Stretching zero-point energy of chlorofluorophosphine

Consider the 3 bonds of chlorofluorophosphine (SMILES FPCl), leaving out all other motion: 1 is P–Cl (2.071 Å, a = 1.54 Å⁻¹); 2 is P–F (1.602 Å, a = 1.97 Å⁻¹); 3 is P–H (1.425 Å, a = 1.66 Å⁻¹). With Δrᵢ a bond's extension and aᵢ its Morse parameter, let xᵢ = aᵢΔrᵢ ∈ ℝ, pᵢ = −i∂/∂xᵢ and yᵢ = 1 − exp(−xᵢ). Wilson's kinetic matrix and B3LYP/def2-TZVPP force constants, rounded and without couplings under 0.4%, give symmetric matrices g and f. In cm⁻¹, H = p·gp + y·fy, with

p·gp = 2.43p₁² + 5.56p₂² + 47.6p₃² − 0.64p₁p₂ − 0.21p₁p₃ − 0.36p₂p₃,
y·fy = 26100y₁² + 30700y₂² + 28500y₃² + 4600y₁y₂ + 310y₁y₃ + 1400y₂y₃.

Bound its lowest eigenvalue E. All claims are about this model, not about experiment.

Bounds, including any figure marked "at least", are rounded outwards (lower ones down, upper ones up); within lower bounds, ε and d·η/2 are rounded up, and the bonds' energies down, while the full N is shrunk slightly. The percentages below come from the printed numbers.

Uncoupled, each bond would be a Morse oscillator with energy √(gᵢᵢfᵢᵢ) − gᵢᵢ/4, in all 251.232 + 411.759 + 1152.832 = 1815.823. Since |2gᵢⱼpᵢpⱼ| ≤ ε(gᵢᵢpᵢ² + gⱼⱼpⱼ²) for ε = |gᵢⱼ|/√(gᵢᵢgⱼⱼ), and likewise for f, paying for the cross terms leaves the shares (0.902, 0.9, 0.978) of the gᵢᵢ and (0.912, 0.894, 0.97) of the fᵢᵢ. So E ≥ 227.86 + 369.34 + 1122.8 = 1720, and with one quantum in bond 1 the next level is at least 2172.45.

Completing a square with any vector field F(x) gives p·gp ≥ div F − F·g⁻¹F. Take F = N(y − η) for a matrix N with diagonal d, so that div F = Σdᵢ(1 − yᵢ), and put η = f⁻¹d/2. What remains is a quadratic form, and

E ≥ tr N − d·η/2 whenever f − Nᵀg⁻¹N ⪰ 0.

For N = diag(250.4, 408.4, 1158.8) that matrix has the pivots 97.4, 255, 4.69, and E ≥ 1817.6 − 13.41. The choice N = √(gf) makes the matrix vanish. Its trace is half the sum of the harmonic frequencies 501.4, 823.9, 2329.3, which before their rounding is at least 1827.2913. It has d = (250.44, 412.17, 1164.68) and η = (0.00415, 0.00594, 0.0203), whose unrounded values give d·η/2 ≤ 13.5451. A rounded version that passes the test exactly is N = [250.43, −6.45, −2.01; 6.66, 412.17, −0.81; 2.9, 17.48, 1164.66], which gives 1813.715.

From above, take the product of exp(−bᵢ(1 − mᵢ)xᵢ + bᵢyᵢ), with b = (103.6, 74.31, 24.47) and means ⟨y⟩ = m = (0.00418, 0.00595, 0.0203). Its energy is 901.26 (kinetic) + 901.30 (variances) + 13.60 (m·fm). Ritz's method multiplies it by polynomials in y. Each distance below is to the best opposite bound, 1813.751345 or 1813.751362, relative to the anharmonic correction 13.5451.

method | bound | distance | time
N diagonal | ≥ 1804.19 | 71% | 30 ms
N full (9 entries) | ≥ 1813.7462 | 0.038% | 5 ms
degree 0 (1 function) | ≤ 1816.2 | 18% | 20 ms
degree 2 (10 functions) | ≤ 1813.773 | 0.16% | 20 ms
degree 4 (35 functions) | ≤ 1813.75156 | 0.0016% | 20 ms
degree 6 (84 functions) | ≤ 1813.751362 | 0.00013% | 20 ms

Temple's inequality, with the variance 0.005765 at degree 6 and the next level's bound 2172.45, gives E ≥ 1813.751345. That beats the full N. So 1813.751345 ≤ E ≤ 1813.751362 for chlorofluorophosphine, and the uncoupled value is too high by at least 2.0.

Forcing some entries of N to zero, and maximizing its trace again, shows what the 3 kinds of pair with the largest |NᵢⱼNⱼᵢ| are worth; the loss is the fall in the lower bound. Couplings are relative to the geometric mean of the diagonal, and the correlation of the y's is the Ritz state's.

pairs | bonds | in g | in f | correlation | loss
(1,2) | P–Cl, P–F | −0.087 | 0.081 | −0.081 | 2.1
(2,3) | P–F, P–H | −0.011 | 0.024 | −0.015 | 7.0
(1,3) | P–Cl, P–H | −0.010 | 0.006 | −0.005 | 1.5

For other masses, recalculate the full N, and the Ritz value at degree 6 with b and m adapted to the new g. A deuteron on bond 3 makes g₃₃ = 24.57 and 1491.4824 ≤ E ≤ 1491.4876.

Gaps and ratios use the printed bounds unless stated. Intermediate decimals and uncertified values are each rounded from full precision. The final lower bound is from Temple's inequality. The rounded N that is printed proves less.